A lower bound from overlapping impurity models for a C₁₂H₁₀ anion with one pentagon and one hexagon in the Hubbard model

The neutral parent is C₁₂H₁₀, with the SMILES C=CC1=CC2=CC(=C)C=CC2=C1. Its 12 carbons, numbered in that order, have one π orbital each, and the 13 bonds are 1–2–…–8, 9–10–11–12, 3–12, 5–11 and 7–9. The Hamiltonian is H = −t Σ hᵢⱼ + U Σ nᵢ↑nᵢ↓, where hᵢⱼ = Σσ (c†ᵢσ cⱼσ + h.c.) hops along a bond. Here t = 1 and U = 4, so energies are in units of t.

We bound E₀, the lowest energy of this finite lattice model with 13 π electrons, by writing H as small impurity models plus free electrons.

Bounds are rounded outwards (lower ones down, upper ones up). Gaps and their percentages come from the printed numbers.

The Hückel levels are −2.396, −1.849, −1.341, −1.192, −0.595, −0.372, 0.110, 0.758, 1.135, 1.522, 1.974 and 2.246, so 13 free electrons leave an open shell, with one in the orbital at 0.110. The best determinant found gives −2.946 and a Lanczos vector of spin 1/2 over 731,808 determinants gives E₀ ≤ −4.641. The difference, 1.695, serves as the correlation energy.

Let P be the spin-summed density matrix of free electrons at a temperature τ. For τ = 1, the best of seven tried for single atoms, the chemical potential is 0.25 and the occupations, each rounded from its full value, are 1.87, 1.78, 1.66, 1.62, 1.40, 1.30, 1.07, 0.75, 0.58, 0.44, 0.30 and 0.24. In P, atom i is tied to just one other orbital, its bath fᵢ ∝ Σ Pᵢⱼcⱼ over j ≠ i. Since 4n↑n↓ = 2(n − 1)² + 2(n − 1), we take from H, for each atom, the two-orbital piece 2(nᵢ − 1)² − vΣσ(c†ᵢσfᵢσ + h.c.) + a(nᵢ − 1) + b(Σσ f†ᵢσfᵢσ − 1), with fᵢ normalized. What remains has no interaction, and the lowest energies of all the parts add up to a lower bound, although the fᵢ overlap. A piece's lowest energy is taken over all electron numbers. Below, fᵢ is row i of 100P, rounded and without its smallest entries; v, a and b are tuned; and the slack is the piece's mean in the trial state less its bound.

atom | fᵢ ∝ | v | a | b | energy ≥ | slack
1 | 43c₂ − 3c₄ − 3c₁₂ − 2c₃ | 0.47 | −0.79 | −0.25 | −0.3897 | 0.042
2 | 43c₁ + 38c₃ − 2c₅ − 2c₁₁ | 0.61 | −0.68 | −0.26 | −0.5902 | 0.104
3 | 38c₂ + 38c₄ + 38c₁₂ − 4c₅ − 4c₁₁ − 2c₁ − 2c₆ − 2c₁₀ | 0.79 | −0.73 | −0.24 | −0.8896 | 0.164
4 | 38c₃ + 38c₅ − 4c₁₁ − 4c₁₂ − 3c₁ − 2c₇ − 2c₁₀ | 0.54 | −0.83 | −0.21 | −0.4977 | 0.142
5 | 38c₄ + 38c₆ + 36c₁₁ − 5c₉ − 4c₃ − 4c₁₂ − 2c₂ − 2c₈ | 0.8 | −0.64 | −0.04 | −0.9166 | 0.164
6 | 38c₅ + 38c₇ − 5c₁₀ − 2c₃ − 2c₈ − 2c₁₂ | 0.51 | −0.9 | −0.22 | −0.4583 | 0.167
7 | 40c₈ + 38c₆ + 38c₉ − 4c₁₁ − 2c₄ | 0.83 | −0.68 | −0.3 | −0.9499 | 0.152
8 | 40c₇ − 2c₅ − 2c₆ − 2c₉ − 2c₁₀ | 0.4 | −0.85 | −0.19 | −0.3028 | 0.150
9 | 41c₁₀ + 38c₇ − 5c₅ − 2c₈ − 2c₁₂ | 0.57 | −0.81 | −0.22 | −0.5407 | 0.127
10 | 41c₉ + 38c₁₁ − 5c₆ − 2c₃ − 2c₄ − 2c₈ | 0.63 | −0.81 | −0.14 | −0.6422 | 0.130
11 | 38c₁₀ + 38c₁₂ + 36c₅ − 4c₃ − 4c₄ − 4c₇ − 2c₂ | 0.72 | −0.73 | −0.12 | −0.7828 | 0.163
12 | 38c₃ + 38c₁₁ − 4c₄ − 4c₅ − 3c₁ − 2c₆ − 2c₉ | 0.57 | −0.82 | −0.18 | −0.5451 | 0.139

The 12 pieces add up to at least −7.5056. H's one-body matrix less theirs has eigenvalues e = 0.4021, 0.8464, 0.8673, 0.8953, 0.8971, 0.8989, 0.9049, 0.9062, 0.9791, 1.0707, 1.4098 and 1.5622, and the remainder is Σ e(n − 1) over those orbitals, plus (U/2)(13 − 12) = 2. With 13 electrons Σ e(n − 1) is at least −1.121, so E₀ ≥ 2 − 1.121 − 7.5056 = −6.6266. The 12 pieces' slacks add up to 1.644, which is 83% of the 1.9856 between this and the upper bound.

With P unrounded, τ sets how far the baths reach. A piece can also be a bond with its baths (orthogonalized to it and each other), any one-body terms and tuned shares of U. Each bound is found and verified in about 0.3 s for atoms and 2.5 s for bonds, and gaps are shares of the correlation energy.

τ | neighbours' share of Σ Pᵢⱼ², i ≠ j | E₀ ≥ from 12 atoms | gap | E₀ ≥ from 13 bonds | gap
0.1 | 88% | −7.391 | 162% | −5.946 | 77%
0.2 | 89% | −7.236 | 153% | −5.872 | 73%
0.3 | 92% | −7.044 | 142% | −5.765 | 66%
0.5 | 95% | −6.759 | 125% | −5.589 | 56%
0.7 | 97% | −6.635 | 118% | −5.473 | 49%
1 | 99% | −6.601 | 116% | −5.398 | 45%
2 | 99.8% | −6.697 | 121% | −5.507 | 51%

Without baths, the bounds and gaps are −11.380 (398%) for atoms, −8.920 (252%) for bonds, −6.937 (135%) for triples and −5.802 (68%) for connected sets of four. At best, −5.398 ≤ E₀ ≤ −4.641. At other U, the best of those temperatures give:

U | best determinant | E₀ ≤ | τ | E₀ ≥ from atoms | gap | τ | E₀ ≥ from bonds | gap
0.5 | −13.6535 | −13.7021 | 0.1 | −13.9503 | 511% | 0.1 | −13.7816 | 164%
1 | −11.938 | −12.129 | 0.1 | −12.630 | 262% | 0.2 | −12.321 | 101%
2 | −8.552 | −9.284 | 0.5 | −10.386 | 151% | 0.7 | −9.700 | 57%
8 | 3.752 | 1.984 | 2 | −0.796 | 157% | 2 | 0.708 | 72%